Cutting a C₂₁H₁₃ radical with one pentagon, three hexagons and one heptagon into fragments: lower bounds in the Hubbard model

The molecule is C₂₁H₁₃, with the SMILES [CH]1C=Cc2c1ccc1c2-c2cccc3cccc(c23)C=C1. Its 21 carbons, numbered in that order, have one π orbital each, and the 25 bonds are 1–2–…–19, 20–21, 1–5, 4–9, 8–21, 10–19, 14–19 and 18–20. The Hamiltonian is H = −t Σ hᵢⱼ + U Σ nᵢ↑nᵢ↓, where hᵢⱼ = Σσ (c†ᵢσ cⱼσ + h.c.) hops along a bond. Here t = 1 and U = 2, so energies are in units of t.

We bound E₀, the lowest energy of this finite lattice model with 21 π electrons, using interacting pieces of at most seven atoms.

Bounds are rounded outwards (lower ones down, upper ones up), unless marked “about”. Gaps and percentages come from the printed numbers.

From above, the best determinant found gives −18.625 and a matrix-product state of bond dimension 300 gives E₀ ≤ −19.879, with a hopping energy of −27.6. For a lower bound, put xᵢ = nᵢ − 1 and qᵢ = xᵢ²/2. Since Σxᵢ = 0, the on-site terms equal 2Σqᵢ, and any multiple μΣxᵢ can be subtracted. If H is cut into pieces, E₀ is at least the sum of their lowest eigenvalues, each taken over all electron numbers N and spins S (Anderson's bound).

Start with the pentagons, hexagons and heptagons. Each term is shared equally among those of the five pieces that contain it. Here μ = 0. Like pieces share a row.

piece | how many | N, S | energy ≥
−(h₁₂ + h₁₅ + h₂₃ + h₃₄) − (1/2)h₄₅ + 2(q₁ + q₂ + q₃) + q₄ + q₅ | 1 | 6, 0 | −4.019
−(1/2)(h₄₅ + h₈₉) − (h₄₉ + h₅₆ + h₆₇ + h₇₈) + q₄ + q₅ + q₈ + q₉ + 2(q₆ + q₇) | 1 | 6, 0 | −5.132
−(1/2)(h₈₉ + h₁₀,₁₉ + h₁₈,₁₉) − (h₈,₂₁ + h₉,₁₀ + h₁₈,₂₀ + h₂₀,₂₁) + q₈ + q₉ + q₁₀ + q₁₈ + (2/3)q₁₉ + 2(q₂₀ + q₂₁) | 1 | 7, 1/2 | −5.276
−(h₁₀,₁₁ + h₁₁,₁₂ + h₁₂,₁₃ + h₁₃,₁₄) − (1/2)(h₁₀,₁₉ + h₁₄,₁₉) + q₁₀ + q₁₄ + 2(q₁₁ + q₁₂ + q₁₃) + (2/3)q₁₉ | 2 | 6, 0 | −4.785

So E₀ ≥ −4.019 − 5.132 − 5.276 − 2×4.785 = −23.997. The pieces' ground states disagree: ⟨h₁₀,₁₉⟩ is 0.71 in {8, 9, 10, 18, 19, 20, 21} but 1.23 in {10, 11, 12, 13, 14, 19} (the trial state has 1.00), and ⟨q₁₉⟩ is 0.121 in {8, 9, 10, 18, 19, 20, 21} but 0.192 in {14, 15, 16, 17, 18, 19} (the trial state has 0.198). Moving a little of a term to the piece where it contributes the higher energy raises the sum.

The next table tunes the shares, then adds a free-electron piece that spans the whole graph (its minimum is −Σ|one-electron levels|), and then lets overlapping pieces trade terms Sᵢ·Sⱼ, xᵢxⱼ and longer hops that cancel in the sum. Each entry has its own tuned μ.

pieces | how many | atoms in each | equal | tuned | free piece | trades | gap/hopping energy | seconds
bonds | 25 | 2 | −40.62 | −40.60 | −26.58 | −26.58 | 24% | 3.1
stars (an atom and its neighbours) | 21 | 3–4 | −25.11 | −23.20 | −22.90 | −22.73 | 10% | 4.6
connected triples | 37 | 3 | −27.85 | −26.41 | −23.83 | −23.71 | 14% | 11
pentagons, hexagons and heptagons | 5 | 5–7 | −23.96 | −23.80 | −22.27 | −22.03 | 7.8% | 34
connected sets of four | 64 | 4 | −28.27 | −22.87 | −22.59 | −21.72 | 6.7% | 83
bonds with all their neighbours | 25 | 4–6 | −25.25 | −22.68 | −22.38 | −20.99 | 4.0% | 53

For the bonds with all their neighbours, the three steps remove 48%, 6% and 26% of the equal shares' gap. The connected sets of four end above the pentagons, hexagons and heptagons, although the latter have up to seven atoms. Without the free piece, the tuned bonds do worse than simply dropping U, which gives about −29.05.

Here is a whole certificate on the pentagons, hexagons and heptagons, with the shares from the column “free piece” rounded. Here μ = −0.2. A piece's slack is its mean in the trial state less its bound.

piece | copies | N, S | energy ≥ | slack
−0.9(h₁₂ + h₂₃) − 0.6h₁₅ − 0.7h₃₄ − 0.5h₄₅ + 2(q₁ + q₂ + q₃) + 1.8q₄ + 1.3q₅ + 0.2(x₁ + x₃ + x₅) + 0.1x₂ | 1 | 5, 1/2 | −2.574 | 0.311
−0.1h₄₅ − 0.2(h₄₉ + h₈₉) − 0.5(h₅₆ + h₇₈) − 0.7h₆₇ + 0.2q₄ + 0.7q₅ + 2(q₆ + q₇) + q₈ + 1.1q₉ + 0.2(x₄ + x₆ + x₈ + x₉) + 0.1x₇ | 1 | 6, 0 | −1.646 | 0.398
−0.3(h₈₉ + h₁₀,₁₉) − 0.6h₈,₂₁ − 0.2h₉,₁₀ − 0.4h₁₈,₁₉ − 0.5h₁₈,₂₀ − 0.8h₂₀,₂₁ + q₈ + 0.9q₉ + 0.6q₁₀ + 1.2q₁₈ + 1.4q₁₉ + 2(q₂₀ + q₂₁) + 0.2(x₂₀ + x₂₁) | 1 | 7, 1/2 | −2.163 | 0.545
−0.6h₁₀,₁₁ − 0.2(h₁₀,₁₉ + h₁₄,₁₉) − 0.9h₁₁,₁₂ − h₁₂,₁₃ − 0.5h₁₃,₁₄ + 1.4q₁₀ + 2(q₁₁ + q₁₂ + q₁₃) + q₁₄ + 0.5q₁₉ + 0.2(x₁₀ + x₁₁ + x₁₂ + x₁₃) + 0.1(x₁₄ + x₁₉) | 1 | 6, 0 | −2.744 | 0.325
−0.5(h₁₄,₁₅ + h₁₇,₁₈) − 0.1(h₁₄,₁₉ + h₁₈,₁₉) − 0.9(h₁₅,₁₆ + h₁₆,₁₇) + q₁₄ + 2(q₁₅ + q₁₆ + q₁₇) + 0.8q₁₈ + 0.1q₁₉ + 0.1(x₁₄ + x₁₉) + 0.2(x₁₅ + x₁₆ + x₁₇ + x₁₈) | 1 | 6, 0 | −2.399 | 0.247
−0.1(h₁₂ + h₂₃ + h₁₁,₁₂ + h₁₅,₁₆ + h₁₆,₁₇) − 0.4(h₁₅ + h₄₅ + h₈,₂₁ + h₁₀,₁₁) − 0.3(h₃₄ + h₆₇) − 0.8(h₄₉ + h₉,₁₀) − 0.5(h₅₆ + h₇₈ + h₈₉ + h₁₀,₁₉ + h₁₃,₁₄ + h₁₄,₁₅ + h₁₇,₁₈ + h₁₈,₁₉ + h₁₈,₂₀) − 0.7h₁₄,₁₉ − 0.2h₂₀,₂₁ + 0.1(x₂ + x₇) | 1 | free | −10.925 | 0.744

So E₀ ≥ −2.574 − 1.646 − 2.163 − 2.744 − 2.399 − 10.925 = −22.451. The slacks add up to 2.570, which is this certificate's gap up to rounding, and 29% of that lies in the free piece. The best entry in the table of all the cuts gives −20.99 ≤ E₀ ≤ −19.879.